Four protons and four neutrons in the 0f7/2 shell with a delta force: bounds on the lowest I = 1, T = 0 level

Four protons and four neutrons occupy one j = 7/2 orbit, a finite basis of 16 states, as in the simplest model of ⁴⁸Cr on a ⁴⁰Ca core. In MeV,
H = −2 n₀ − 1.05 n₁ − 0.48 n₂ − 0.49 n₃ − 0.23 n₄ − 0.47 n₅ − 0.12 n₆ − 0.82 n₇,
where n_J counts the pairs of angular momentum J = 0, …, 7 (isospin 1 for even J, 0 for odd). The pair energies are those of an attractive contact force, scaled and rounded. Bound E, the lowest of the three levels with total spin I = 1 and isospin T = 0.

Bounds are rounded outwards (lower ones down, upper ones up), and the certificate's collected terms down. Gaps and percentages come from the printed numbers.

⟨H⟩ depends only on the mean n_J ≥ 0, so minimizing it under any conditions that every state obeys bounds E from below. There are 8·7/2 = 28 pairs, so E ≥ 28·(−2) = −56. Written as a sum over pairs, T² fixes Y = n₀ + n₂ + n₄ + n₆ at T(T + 1)/2 + 3·8·6/8 = 18. Likewise I² fixes X = 2 n₁ + 6 n₂ + 12 n₃ + 20 n₄ + 30 n₅ + 42 n₆ + 56 n₇ at I(I + 1) + 8·6·j(j + 1) = 2 + 756 = 758. These sum rules give −35.338, at n₀ = 93/7, n₆ = 33/7 and n₇ = 10.

The square of the rank-k multipole operator (k = 2, …, 7) can't be negative. Recoupled into pairs, it is G_k = 8 + 2 Σ R_k(J) n_J ≥ 0, with R_k(J) = −8(−1)^J{7/2 7/2 J; 7/2 7/2 k} (a 6j symbol). The isovector one (k ≥ 1) is G′_k = 24 + 2 (Σ_(J even) − 3 Σ_(J odd)) R_k(J) n_J ≥ 0. The SO(5) quasi-spin Casimir gives n₀ = [(8 − v)(14 − v)/4 + t(t + 1)]/8 at seniority v and reduced isospin t. State counting allows (v, t) = (6, 1) and (8, 0), with n₀ = 3/4 and 0, so n₀ ≤ 3/4.

Of these 14 inequalities the minimum violates eight. Each step imposes the violated one that raises the bound most. Only the closest runners-up are named, and bounds come from the unrounded minima.
1. Imposing n₀ ≤ 3/4 gives E ≥ −17.035, at n₀ = 3/4, n₂ = 117/8, n₆ = 21/8 and n₇ = 10. In its place, G₇ (which was −19) would give −25.470, G₅ (which was −19) would give −26.654 and G′₁ (which was −46) would give −27.986.
2. G′₁ = 24 − (126 n₀ − 354 n₁ + 102 n₂ − 234 n₃ + 46 n₄ − 18 n₅ − 42 n₆ + 294 n₇)/63 is −46.1 there. Imposing G′₁ ≥ 0 gives E ≥ −15.994, at n₀ = 3/4, n₁ = 121/36, n₂ = 115/12, n₆ = 23/3 and n₇ = 239/36. In its place, G₇ (which was −7.2) would give −16.283, G₆ (which was −0.34) would give −16.889 and G₄ (which was −0.59) would give −16.963.
3. G′₇ = 24 − (12870 n₀ + 30030 n₁ + 6006 n₂ + 8190 n₃ + 910 n₄ + 630 n₅ + 30 n₆ + 6 n₇)/6435 is −2.17 there. Imposing G′₇ ≥ 0 gives E ≥ −15.549, at n₀ = 3/4, n₁ ≈ 2.66, n₂ = 115/12, n₃ ≈ 0.858, n₆ = 23/3 and n₇ ≈ 6.48. In its place, G′₂ (which was −5.6) would give −15.623.
4. G₃ = 8 − (462 n₀ + 286 n₁ + 22 n₂ − 186 n₃ − 202 n₄ + 6 n₅ + 238 n₆ − 98 n₇)/231 is −2.17 there. Imposing G₃ ≥ 0 gives E ≥ −15.504, at n₀ = 3/4, n₁ ≈ 2.95, n₂ ≈ 8.31, n₃ ≈ 0.503, n₄ ≈ 2.09, n₆ ≈ 6.85 and n₇ ≈ 6.55. In its place, G′₂ (which was −2.0) would give −15.537.
5. G′₂ = 24 + (210 n₀ − 510 n₁ + 98 n₂ − 30 n₃ − 70 n₄ + 330 n₅ − 70 n₆ − 294 n₇)/105 is −5.52 there. Imposing G′₂ ≥ 0 gives E ≥ −15.196, at n₀ = 3/4, n₁ ≈ 2.81, n₂ = 793/98, n₄ ≈ 2.44, n₅ ≈ 1.15, n₆ ≈ 6.72 and n₇ ≈ 6.04.
Now all 14 hold, and G′₇ is no longer tight. For a certificate, subtract the conditions with rounded multipliers, collect terms, and give all 28 pairs the lowest coefficient:
H ≥ H − 1.2473 (3/4 − n₀) − 0.070405 G′₁ − 0.12655 G₃ − 0.060062 G′₂ − 0.54125 (Y − 18) − 0.011486 (X − 758)
≥ 13.36980 − 1.02017 n₀ − 1.02018 n₁ − 1.02019 n₂ − 0.97408 n₃ − 1.02019 n₄ − 1.02018 n₅ − 1.02018 n₆ − 1.02018 n₇
≥ 13.36980 − 28·1.02019 ≥ −15.196.
Leaving out one group at a time, the linear program falls to −18.364 without seniority, to −16.254 without the G′_k and to −15.537 without the odd-rank G_k, and can spare the even-rank G_k.

Trial states in this sector bound E from above. One of greatest G₂, with n_J ≈ 0.75, 1.42, 3.46, 2.38, 6.59, 2.91, 7.19, 3.30, gives E ≤ −12.265. The best I = 1, T = 0 vector in 378 determinants (0.2 s), with n_J ≈ 0.75, 1.27, 3.54, 1.94, 7.29, 3.26, 6.42, 3.53, gives E ≤ −12.353. The best vector's excess of 2.843 MeV over −15.196 comes from the certificate's terms (multiplier times value in the unrounded state), led by 0.070405·14.5 for G′₁ (36%), 0.12655·7.33 for G₃ (33%), 0.060062·13.3 for G′₂ (28%) and 0.04611·1.94 for n₃ (3%).

For O of the form a†a†a† (T1) or a†a†a (T2), the three-body terms of O†O + OO† ≥ 0 cancel, which leaves 37 matrix conditions on the n_J, of size ≤ 8. Step 5 violates 25, above all T1 at rank 1/2 and isospin 1/2. That one implies −17 n₀ − 17 n₁ − 17 n₂ + 197 n₃ + 38 n₄ − 17 n₅ − 17 n₆ − 17 n₇ ≥ 0, where step 5 has −342, and this cut alone gives −14.885. With all 37, a minimum (uncertified) has n_J ≈ 0.75, 1.81, 6.73, 1.44, 3.67, 1.63, 6.85, 5.12.
conditions | E ≥ | gap | time
sum rules | −35.338 | 1223% | <1 ms
linear program | −15.196 | 151% | 1 ms
+ T1 | −14.000 | 88% | 20 ms
+ T2 | −13.967 | 86% | 50 ms
Gaps to the upper bound are shares of the 1.88 MeV spread of the pair energies. So −13.967 ≤ E ≤ −12.353 MeV, with the lower bound from the T2 row, whose own certificate isn't printed.

Nearby spins have these numbers of levels, two lower bounds and upper bound.
I | levels | linear program | + T1, T2 | E ≤
0 | 6 | −18.399 | −17.212 | −17.180
1 | 3 | −15.196 | −13.967 | −12.353
2 | 13 | −17.332 | −16.425 | −15.925
3 | 9 | −15.704 | −14.671 | −13.251
4 | 18 | −17.172 | −16.281 | −15.344
5 | 12 | −16.433 | −15.522 | −14.535
6 | 17 | −16.919 | −16.028 | −15.076
7 | 11 | −15.199 | −14.221 | −13.154
The lowest T = 0 level lies at or below −17.180. Run on all 16 possible spins, listed or not, the linear program leaves I = 0 or 2 for it, the least bound among the rest being −17.172 at I = 4. Adding T1 and T2 proves that I = 0, the least bound among the rest being −16.425 at I = 2.